Lattice gas on the spinel cation lattice, with a hard core, V₅′ and ε_B

The infinite spinel cation lattice has sites (1,1,−3), (3,−1,−1) of type A and (0,0,0), (2,2,0), (2,0,2), (0,2,2) of type B, repeated with periods (4,4,0), (4,0,4) and (0,4,4), with metric R² = x² + y² + z². Each site has an occupation n = 0 or 1, and H = Σ V nᵢnⱼ, counting each pair once, with couplings labelled by symmetry class. No two particles may form a pair of class 1, 2, 3 or 4. A particle also costs ε_B on type B.

class | R² | example | pairs per site
1 | 8 | (0,0,0) to (2,2,0), B–B | 2
2 | 11 | (−3,1,1) to (0,0,0), A–B | 4
3 | 12 | (−1,3,−1) to (−3,1,1), A–A | 2/3
4 | 24 | (0,0,0) to (4,−2,2), B–B | 4
5′ | 27 | (3,3,3) to (0,0,0), A–B, Δz = ±3 | 4/3

Bound the least energy per site E₀ at each density θ from 0 to close packing, for (V₅′, ε_B) = (−3, 2).

With spatial averages θ = ⟨n⟩ and P = ⟨nᵢnⱼ⟩, the energy per site is E = (4/3)V₅′P₅′ + (2/3)ε_B θ_B. An inequality that holds in every state of a small cluster can be averaged over all the cluster's symmetry images. That makes it a linear constraint on these moments in any configuration, periodic or not. Below, a, b, c, … are the values on a cluster's sites, in order, and brackets give the classes of their pairs. Coexisting domains of two structures attain the chord between their points (θ, E). Kanamori's method proves a chord to be E₀ by writing E minus the chord as a sum of nonnegative terms. Overall θ = (θ_A + 2θ_B)/3.

For (−3, 2), E = (4/3)θ_B − 4P₅′. A search of periodic cells suggests these structures, with moments (θ_A, θ_B, P₅′):
I: the empty lattice; (0, 0, 0); θ = 0, E = 0
II: particles only at (1,1,−3), (−2,−2,0), (4,4,0), (−1,7,3), (0,−2,6), (2,4,6), with periods (8,0,0), (4,12,0), (4,0,12) (54-site cell, space group I4₁/amd); (1/9, 1/9, 1/9); θ = 1/9, E = −8/27
III: particles only where x + y − z ≡ 3, 12 mod 16 (12-site cell, space group R3m); (1/4, 1/8, 1/16); θ = 1/6, E = −1/12

On the pair a (0,0,0), b (3,3,3) [types BA; in class 5′], L₁ = ⟨a(1−b)⟩ = θ_B − P₅′ ≥ 0.
On the sites of L₁, L₂ = ⟨b(1−a)⟩ = θ_A − P₅′ ≥ 0.
Chord I–II is exact, as E + (8/3)θ = (28/9)L₁ + (8/9)L₂ ≥ 0.
On the 8-site cluster a (−2,0,−2), b (−1,3,−1), c (−2,−2,0), d (0,0,0), e (2,2,0), f (−3,1,1), g (2,0,2), k (0,2,2) [types BABBBABB], add these lines, whose means follow the arrows:
  −(b + f) → −2θ_A
  2g − (a + c + d + e + k) → −3θ_B
  −2bg → −2P₅′
  bc + ef − 2fg → 0, in a further class 5, with R² = 27
  ce − ag → 0, in a further class 6″, with R² = 32
Over 15 allowed states the least sum is −1, so L₃ = 1 − 2θ_A − 3θ_B − 2P₅′ ≥ 0.
On a (2,−2,−4), b (4,0,−4), c (5,−3,−3), d (1,1,−3), e (2,−4,−2), f (0,−2,−2), g (6,0,−2), k (4,2,−2), l (3,−1,−1), m (4,−4,0), o (6,−2,0), p (0,0,0), r (8,0,0), s (2,2,0), t (4,4,0), u (1,−3,1), v (5,1,1), w (4,−2,2), β (2,0,2), γ (4,0,4) [types BBAABBBBABBBBBBAABBB], add:
  −6l → −6θ_A
  10(r + t + γ) − 2(b + g + k + m + o + p + s + w + β) − 6(a + e + f) → −6θ_B
  −14(cr + dt + uγ) → −42P₅′
  6(au + cf + de) + 2(bv + mv + pv) − (ck + cw + dg + dβ + ou + su) − 6(lr + lt + lγ) → 0, in class 5
  6(cd + cu + du) − 6(cv + dv + uv) → 0, in a further class 6, with R² = 32
  2(ao + as + eg + eβ + fk + fw) − 4(rt + rγ + tγ) → 0, in a further class 6′, with R² = 32
  2(aw + aβ + ek + es + fg + fo) − 2(bw + bβ + gp + km + ms + op) → 0, in a further class 7, with R² = 40
Over 332 allowed states the least sum is −6, so L₄ = 1 − θ_A − θ_B − 7P₅′ ≥ 0.
Chord II–III is not proved: E − ((23/6)θ − 163/198) = (101/198)L₁ + (5/11)L₃ + (73/198)L₄ ≥ 0 falls 10/99 short, at moments (3/11, 1/11, 1/11) for which no structure was found.
On a (3,−1,−1), b (−1,3,−1), c (0,0,0), d (2,2,0), e (4,4,0), f (5,1,1), g (1,5,1), k (2,0,2), l (0,2,2), m (−1,−1,3), o (3,3,3), p (4,0,4), r (0,4,4), s (1,1,5) [types AABBBAABBAABBA], add:
  −(f + g + s) − 2o → −5θ_A
  −3(c + d + k + l) → −12θ_B
  2co → 2P₅′
  cf + cg + cs + ds + fl + gk − (ae + ap + be + br + mp + mr) → 0, in class 5
  ab + am + bm − (ao + bo + mo) → 0, in class 6
Over 131 allowed states the least sum is −3, so L₅ = 3 − 5θ_A − 12θ_B + 2P₅′ ≥ 0.
Also 5/27 − θ = (2/27)L₃ + (1/27)L₅ + (2/27)P₅′, so close packing lies between 1/6 and 5/27.

A linear program at fixed θ also bounds E₀, starting from the range that the one-site moments leave each term alone (Fréchet's inequalities). The table gives its bound at the θ of II and III as larger clusters are admitted, and the worst gap there, relative to |E| = 8/27 of II.

θ | 1/9 | 1/6 | gap
each term alone (Fréchet) | −8/27 | −4/9 | 122%
plus L on ≤ 8 sites | −8/27 | −2/15 | 17%
plus L on ≤ 14 sites | −8/27 | −2/15 | 17%
plus L on ≤ 20 sites | −8/27 | −2/15 | 17%

The searches whose results were kept took 0.4 s, with candidate clusters and inequalities already listed.